BH₂⁶⁺ as an equilateral triangle, lowest π state: a lower bound from the local energy of a combination of Slater functions

An electron moves around these fixed nuclei, with positions (x, y, z) in bohr:
  1: charge 5 at (0.03, 0, 0)
  2: charge 1 at (−1.7, 1, 0)
  3: charge 1 at (−1.7, −1, 0)
E is the lowest level that is odd in z. In atomic units, without the constant repulsion between the nuclei, H = −∇²/2 + V, where V is the sum over the nuclei of −(charge)/(distance from the nucleus). The lowest such state is χ = z times a positive function, as it has no nodes beyond those that its symmetry forces. Since ∇²χ = 0, ∇²(χf) = χΔf, where Δf = ∇²f + 2∇χ·∇f/χ.
A variational calculation with many Gaussians gives E ≈ −4.0821 (computed). The task is to prove a lower bound without a basis set.

Terms that are alike share a coefficient, and are written as sums:
  Σ is over all the nuclei
  Σ_A is over nucleus 1
  Σ_B is over nuclei 2 and 3
  Σ_K is over the pairs (1, 2) and (1, 3), 2.0 apart
  Σ_L is over the pair (2, 3), 2.0 apart
  Σ_T is over the triple (1, 2, 3)
Inside a sum, a, b and d are the electron's distances from the first, second and third nucleus. So |∇a| = 1 and Δa = 4/a, and c = ∇a·∇b is the cosine of the angle between the directions to the two nuclei. Also r² = x² + y² + z².

For a positive function P, which may have cusps but no kink across a surface, the local energy of φ = χP is
  W = Hφ/φ = V − ΔP/(2P).
For any state ψ of this symmetry, integration by parts gives ⟨ψ|H − W|ψ⟩ = ∫|∇ψ − ψ∇φ/φ|²/2 ≥ 0, so E ≥ inf W (Barta's inequality). If P is a linear combination of fixed functions, W ≥ a given bound is one linear constraint on the coefficients for each point, so the best bound comes from linear programs, and needs no integrals. Only a few constraints are active. Adding a multiple of f to P changes W at the rate ((V − W)f − Δf/2)/P. The sum of these rates, weighted by the active constraints' Lagrange multipliers, is the rate at which the best bound starts to change, so it gives the coefficient's sign. The exception is an f that outgrows P far away, as a negative coefficient would then make P negative. Limits are for ε → 0⁺. Where W diverges, the constraint is that its leading coefficient is not negative, and the rates are those of that coefficient. The rates use the printed coefficients. Multipliers and optimized values are only computed. The multipliers add up to 1, apart from those where W diverges, and negligible ones are left out. “Proved” means that P > 0 and W ≥ the bound were verified for all configurations by interval arithmetic on boxes, with 1/r as a coordinate far away, and with each pole bounded through its coefficient. Proved bounds are rounded down, and the gaps and their percentages come from the bounds and E as printed.

Far away, W tends to −k²/2 if P falls off as exp(−kr), so the bound can only approach E if k ≤ √(−2E) ≈ 2.86. Start with equal orbitals on all the nuclei, P = Σ(exp(−2.6a)). At a nucleus, W has a pole with coefficient 5.2/P minus the charge. For one nucleus of each kind:
  nucleus 1: P ≈ 1.011, coefficient 0.143
  nucleus 2: P ≈ 1.011, coefficient 4.143
No pole is negative, and E ≥ −5.46 is proved, which leaves a gap of 1.4 to the computed E. W is lowest at (−0.8, 0, 0), 0.83 from nucleus 1, which is constraint (1).

Each new term comes from a scan of simple ones, with exponents and constants sized from the variational calculation. Every candidate in turn is added, with all the coefficients roughly optimized, and is set aside if that fails or makes them very large. One of the rest is picked by how close its bound comes to the computed E, with a penalty for a long formula. The other candidates shown are sampled afterwards, favouring those that gain, but leaving out any that beat it or nearly tie. Pairs of the candidates shown are tried too, though some may be skipped. A pair is kept only if it looks clearly better than those tried that include the term picked and have no tiny coefficient. The search also tries dropping a term that it added earlier. These tries are reported only when they are adopted.

Round 1. About 80 candidates are tried for a term βf, including these:
  f = Σ_K(exp(−1.3a − 1.3b)/(a + b)), Δf = Σ_K((−5.2/(a(a + b)) − 5.2/(b(a + b)) + 3.38(1 + c)/(a + b) − 4/(a(a + b)²) − 4/(b(a + b)²) + 5.2(1 + c)/(a + b)² + 4(1 + c)/(a + b)³) exp(−1.3a − 1.3b)).
  f = Σ_K((a + b)² exp(−1.3a − 1.3b)), Δf = Σ_K((8(a + b)/a − 5.2(a + b)²/a + 8(a + b)/b − 5.2(a + b)²/b + 4(1 + c) − 10.4(1 + c)(a + b) + 3.38(1 + c)(a + b)²) exp(−1.3a − 1.3b)). It outgrows P far away, so β ≥ 0.
  f = Σ_B(a exp(−4a)), Δf = Σ_B((4/a − 24 + 16a) exp(−4a)).
  f = Σ_B(exp(−2.6a)), Δf = Σ_B((6.76 − 10.4/a) exp(−2.6a)).
  f = Σ_L((a² − b²) exp(−4a) + (b² − a²) exp(−4b)), Δf = Σ_L((−32a + 16b²/a + 16a² − 16b² + 16bc) exp(−4a) + (16a²/b − 32b − 16a² + 16ac + 16b²) exp(−4b)).
With all the coefficients optimized again:
  f | rate at (1) | best β | bound
  Σ_K(exp(−1.3a − 1.3b)/(a + b)) | 1.1 | 1.4 | −4.61
  Σ_K((a + b)² exp(−1.3a − 1.3b)) | −1.5 | no gain (meaning under about 1% of what is left to gain)
  Σ_B(a exp(−4a)) | −0.16 | −2.7 | −4.95
  Σ_B(exp(−2.6a)) | −0.54 | −0.91 | −4.94
  Σ_L((a² − b²) exp(−4a) + (b² − a²) exp(−4b)) | 0.62 | 0.15 | −5.36
Keep Σ_K(exp(−1.3a − 1.3b)/(a + b)), so that P = Σ(exp(−2.6a)) + β Σ_K(exp(−1.3a − 1.3b)/(a + b)).
With β = 1.38, E ≥ −4.61 is proved, which leaves a gap of 0.53.
At the optimum, the active constraints are:
  (1) (−0.5, 0, 0.7), 0.88 from nucleus 1: multiplier 1
  (2) (0.03 + ε, 0, 0), on nucleus 1: the coefficient of 1/ε in W, multiplier 1.5

Round 2. About 80 candidates are tried for a term γf, including these:
  f = Σ_L(ab exp(−1.3a − 1.3b)), Δf = Σ_L((4a/b + 4b/a − 2.6a(3 + c) − 2.6b(3 + c) + 2c + 3.38ab(1 + c)) exp(−1.3a − 1.3b)). It outgrows P far away, so γ ≥ 0.
  f = Σ_K(exp(−2.6b)/(3 + a)), Δf = Σ_K((−10.4/(b(3 + a)) + 6.76/(3 + a) − 4/(a(3 + a)²) + 5.2c/(3 + a)² + 2/(3 + a)³) exp(−2.6b)).
  f = x exp(−4√(0.5 + r²)), Δf = (16r²x/(0.5 + r²) + 4r²x/((0.5 + r²)√(0.5 + r²)) − 28x/√(0.5 + r²)) exp(−4√(0.5 + r²)).
  f = z² exp(−4√(0.5 + r²)), Δf = (6 + 16r²z²/(0.5 + r²) + 4r²z²/((0.5 + r²)√(0.5 + r²)) − 36z²/√(0.5 + r²)) exp(−4√(0.5 + r²)).
  f = Σ_T(abd exp(−0.87a − 0.87b − 0.87d)).
  f = Σ_K((a − b)² exp(−1.3a − 1.3b)), Δf = Σ_K((8(a − b)/a − 5.2(a − b)²/a − 8(a − b)/b − 5.2(a − b)²/b + 4(1 − c) + 3.38(1 + c)(a − b)²) exp(−1.3a − 1.3b)).
With all the coefficients optimized again:
  f | rates at (1), (2) | weighted sum | best γ | bound
  Σ_L(ab exp(−1.3a − 1.3b)) | −0.19, −0.099 | −0.34 | no gain
  Σ_K(exp(−2.6b)/(3 + a)) | −0.075, −0.014 | −0.096 | −4.9 | −4.24
  x exp(−4√(0.5 + r²)) | −0.16, −0.0079 | −0.17 | −1.0 | −4.51
  z² exp(−4√(0.5 + r²)) | 0.068, 0 | 0.068 | 0.15 | −4.60
  Σ_T(abd exp(−0.87a − 0.87b − 0.87d)) | −0.51, −0.22 | −0.84 | no gain
  Σ_K((a − b)² exp(−1.3a − 1.3b)) | 0.060, −0.21 | −0.26 | no gain
Keep Σ_K(exp(−2.6b)/(3 + a)), so that P = Σ(exp(−2.6a)) + β Σ_K(exp(−1.3a − 1.3b)/(a + b)) + γ Σ_K(exp(−2.6b)/(3 + a)).
With γ = −4.9 and β = 1.5, E ≥ −4.238 is proved, which leaves a gap of 0.16.
At the optimum, the active constraints are:
  (1) (−0.3, 0, 1), 1.1 from nucleus 1: multiplier 0.995
  (2) (−1.4, 0.8, 0), 0.36 from nucleus 2: multiplier 0.005

Round 3. So far k = 2.6. Try other values in P = Σ(exp(−ka)) + β Σ_K(exp(−0.5ka − 0.5kb)/(a + b)) + γ Σ_K(exp(−kb)/(3 + a)), optimizing the coefficients for each:
  k = 2: no bound
  k = 2.2: −52.263
  k = 2.4: −10.660
  k = 2.6: −4.237
  k = 2.8: −4.472
So k stays at 2.6.

Round 4. About 80 candidates are tried for a term δf, including these:
  f = x² exp(−4√(2 + r²)), Δf = (2 + 16r²x²/(2 + r²) + 4r²x²/((2 + r²)√(2 + r²)) − 36x²/√(2 + r²)) exp(−4√(2 + r²)).
  f = Σ_B(a³ exp(−2.6a)), Δf = Σ_B((18a − 26a² + 6.76a³) exp(−2.6a)). It outgrows P far away, so δ ≥ 0.
  f = x exp(−2.6√(2 + r²))/(2 + r²), Δf = (−18.2x/((2 + r²)√(2 + r²)) − 14x/(2 + r²)² + 6.76r²x/(2 + r²)² + 13r²x/((2 + r²)²√(2 + r²)) + 8r²x/(2 + r²)³) exp(−2.6√(2 + r²)).
  f = Σ_L((a + b) exp(−1.3a − 1.3b)), Δf = Σ_L((4/a − 5.2(a + b)/a + 4/b − 5.2(a + b)/b − 5.2(1 + c) + 3.38(1 + c)(a + b)) exp(−1.3a − 1.3b)). It outgrows P far away, so δ ≥ 0.
  f = Σ_K(exp(−1.3a − 2.6b)), Δf = Σ_K((−5.2/a − 10.4/b + 1.69(5 + 4c)) exp(−1.3a − 2.6b)).
  f = z² exp(−4√(0.5 + r²)).
  f = Σ_A(a² exp(−2.6a)), Δf = Σ_A((10 − 20.8a + 6.76a²) exp(−2.6a)). It outgrows P far away, so δ ≥ 0.
With all the coefficients optimized again:
  f | rates at (1), (2) | weighted sum | best δ | bound
  x² exp(−4√(2 + r²)) | −0.0055, 0.0048 | −0.0054 | −2.2 | −4.230
  Σ_B(a³ exp(−2.6a)) | −0.70, −15 | −0.77 | no gain
  x exp(−2.6√(2 + r²))/(2 + r²) | −0.037, 0.011 | −0.037 | −1.6 | −4.201
  Σ_L((a + b) exp(−1.3a − 1.3b)) | −0.27, 7.7 | −0.23 | no gain
  Σ_K(exp(−1.3a − 2.6b)) | −0.0541, 11.5 | 0.0037 | no gain
  z² exp(−4√(0.5 + r²)) | 0.25, −0.050 | 0.25 | 0.18 | −4.206
  Σ_A(a² exp(−2.6a)) | 0.42, −0.77 | 0.41 | 0.0080 | −4.235
Keep x exp(−2.6√(2 + r²))/(2 + r²), so that P = Σ(exp(−2.6a)) + β Σ_K(exp(−1.3a − 1.3b)/(a + b)) + γ Σ_K(exp(−2.6b)/(3 + a)) + δx exp(−2.6√(2 + r²))/(2 + r²).
With δ = −1.6, γ = −4.5 and β = 1.1, E ≥ −4.203 is proved, which leaves a gap of 0.12.
At the optimum, the active constraints are:
  (1) (−0.05, 0, 0.83), 0.83 from nucleus 1: multiplier 0.86
  (2) (−1.5, 0, 0.2), 1.0 from nuclei 2 and 3: multiplier 0.09
  (3) (1.2, 0, 0), 1.2 from nucleus 1: multiplier 0.05

Round 5. About 80 candidates are tried for a term ηf, including these:
  f = x² exp(−2.6√(0.5 + r²))/(0.5 + r²), Δf = (2/(0.5 + r²) − 23.4x²/((0.5 + r²)√(0.5 + r²)) − 18x²/(0.5 + r²)² + 6.76r²x²/(0.5 + r²)² + 13r²x²/((0.5 + r²)²√(0.5 + r²)) + 8r²x²/(0.5 + r²)³) exp(−2.6√(0.5 + r²)).
  f = x² exp(−2.6√(2 + r²))/(2 + r²), Δf = (2/(2 + r²) − 23.4x²/((2 + r²)√(2 + r²)) − 18x²/(2 + r²)² + 6.76r²x²/(2 + r²)² + 13r²x²/((2 + r²)²√(2 + r²)) + 8r²x²/(2 + r²)³) exp(−2.6√(2 + r²)).
  f = exp(−4√(2 + r²)), Δf = (16r²/(2 + r²) + 4r²/((2 + r²)√(2 + r²)) − 20/√(2 + r²)) exp(−4√(2 + r²)).
  f = Σ_B(exp(−2.6a)).
  f = Σ_A(exp(−2.6a)/(1 + a)), Δf = Σ_A((−10.4/(a(1 + a)) + 6.76/(1 + a) − 4/(a(1 + a)²) + 5.2/(1 + a)² + 2/(1 + a)³) exp(−2.6a)).
With all the coefficients optimized again:
  f | rates at (1), (2), (3) | weighted sum | best η | bound
  x² exp(−2.6√(0.5 + r²))/(0.5 + r²) | −0.37, 0.34, 1.8 | −0.20 | −0.028 | −4.197
  x² exp(−2.6√(2 + r²))/(2 + r²) | −0.040, 0.11, 0.31 | −0.009 | no gain
  exp(−4√(2 + r²)) | 0.011, −0.0045, 0.011 | 0.0096 | 2.0 | −4.187
  Σ_B(exp(−2.6a)) | −0.24, 1.7, −0.037 | −0.055 | −0.78 | −4.161
  Σ_A(exp(−2.6a)/(1 + a)) | −0.14, −0.23, −0.14 | −0.15 | −0.049 | −4.194
Keep Σ_B(exp(−2.6a)), so that P = Σ(exp(−2.6a)) + β Σ_K(exp(−1.3a − 1.3b)/(a + b)) + γ Σ_K(exp(−2.6b)/(3 + a)) + δx exp(−2.6√(2 + r²))/(2 + r²) + η Σ_B(exp(−2.6a)).
With η = −0.8, δ = −1.5, γ = −1.06 and β = 0.7, E ≥ −4.163 is proved, which leaves a gap of 0.081.

In all, P = Σ(exp(−2.6a)) + 0.7 Σ_K(exp(−1.3a − 1.3b)/(a + b)) − 1.06 Σ_K(exp(−2.6b)/(3 + a)) − 1.5x exp(−2.6√(2 + r²))/(2 + r²) − 0.8 Σ_B(exp(−2.6a))
gives E ≥ −4.163. The gap is 2.0% of the binding energy, −E.